Local energies of the spin-½ Heisenberg J₂–J₃ chain

Each site n ∈ ℤ has a spin Sₙ of length ½ (ħ = 1), and

H = Σₙ [Sₙ·Sₙ₊₂ + 0.5 Sₙ·Sₙ₊₃].

Bound the ground-state energy per site, e, by Barta's inequality with Jastrow functions.

Bounds are rounded outwards (lower ones down, upper ones up). Gaps come from the printed bounds.

No pattern of turns by π about z, repeating every one or two sites, makes all off-diagonal elements negative. So replace each by minus its size, which gives an energy e′ ≤ e. The gaps below include e − e′. The ground state is then nonnegative, so for any ψ > 0, e′ is an average of the local energy Hψ/ψ per site over configurations, and at least its minimum.

For ψ = 1 the local energy is 0.375 on the repeated pattern ↑, −0.125 on ↑↓, −7/24 on ↑↑↓, −0.375 on ↑↑↑↓ and −0.875 on ↑↑↓↓, and a search of all patterns finds nothing lower than −0.875.

For ψ = Πₙ u^(2 SᶻₙSᶻₙ₊₁) v^(2 SᶻₙSᶻₙ₊₂), lowering Sᶻₙ and raising Sᶻₙ₊₂ multiplies ψ by u^(−2Sᶻₙ₋₁ + 2Sᶻₙ₊₃) v^(−2Sᶻₙ₋₂ + 2Sᶻₙ₊₄); lowering Sᶻₙ and raising Sᶻₙ₊₃, by u^(−2Sᶻₙ₋₁ − 2Sᶻₙ₊₁ + 2Sᶻₙ₊₂ + 2Sᶻₙ₊₄) v^(−2Sᶻₙ₋₂ + 2Sᶻₙ₊₁ − 2Sᶻₙ₊₂ + 2Sᶻₙ₊₅) (with the values before the move).

pattern | local energy | at u = 10/9, v = 5/6
↑ | 0.375 | 0.3750
↑↓ | 0.125 − 0.25u⁴v⁻⁴ | −0.6651
↑↑↓ | 1/24 − (1/3)u² | −0.3699
↑↑↑↓ | −0.25v² − 0.125u² | −0.3279
↑↑↓↓ | −0.25 − 0.5v² − 0.125v⁴ | −0.6575
↑↑↑↓↓↓ | −0.375 − (1/12)u⁻⁴v⁴ − (1/3)u⁻² | −0.6714

Each piece of the local energy depends on at most eight consecutive spins, so a configuration is a path through overlapping words, and the lowest is a cycle. The table shows a few, including the lowest from a search of them all, the pattern ↑↑↑↓↓↓, so e ≥ −0.6714.

A matrix-product state of bond dimension 32 gives e ≤ −0.473. Each row below optimizes one factor for every product of z components of its type and of even degree. The factors printed above were simplified, so a row of the same type can do better. A gap is the distance to −0.473 as a fraction of |e| ≈ 0.473.

products | factors | e ≥ | gap | some lowest patterns | time
pairs, distance ≤ 1 | 1 | −0.875 | 85% | ↑↑↓↓ | 0.01 s
pairs, distance ≤ 2 | 2 | −0.667 | 41% | ↑↓, ↑↑↓↓, ↑↑↑↓↓↓ | 0.01 s
pairs, distance ≤ 3 | 3 | −0.580 | 23% | ↑↑↓↓, ↑↑↑↓↓↓, ↑↑↑↑↓↓↓↓ | 0.02 s
pairs, distance ≤ 4 | 4 | −0.580 | 23% | ↑↓, ↑↑↓↓, ↑↑↑↓↓↓ | 0.03 s
pairs, distance ≤ 5 | 5 | −0.576 | 22% | ↑↓, ↑↑↓↓, ↑↑↑↑↓↓↓↓ | 0.1 s
pairs, distance ≤ 6 | 6 | −0.573 | 21% | ↑↓, ↑↑↓↓, ↑↑↑↓↓↓ | 0.5 s
degree ≤ 4, distance ≤ 5 | 15 | −0.563 | 19% | ↑↑↓↓, ↑↑↑↑↓↓↓↓, ↑↑↓↑↑↓↓↓ | 0.4 s
degree ≤ 4, distance ≤ 6 | 26 | −0.551 | 16% | ↑↑↓↓, ↑↑↑↓↓↓↑↓, ↑↑↓↓↑↓↑↓ | 4 s

So local energies and that state give −0.551 ≤ e ≤ −0.473. The lower bound comes from the optimized factors of the row “degree ≤ 4, distance ≤ 6”, by a separate certificate that is not printed. For comparison, locally translation-invariant density matrices on nine spins give e ≥ −0.499 (0.4 s), a gap of 0.026, which is 3.0 times narrower than the 0.078 of local energies. Altogether, with those density matrices, −0.499 ≤ e ≤ −0.473.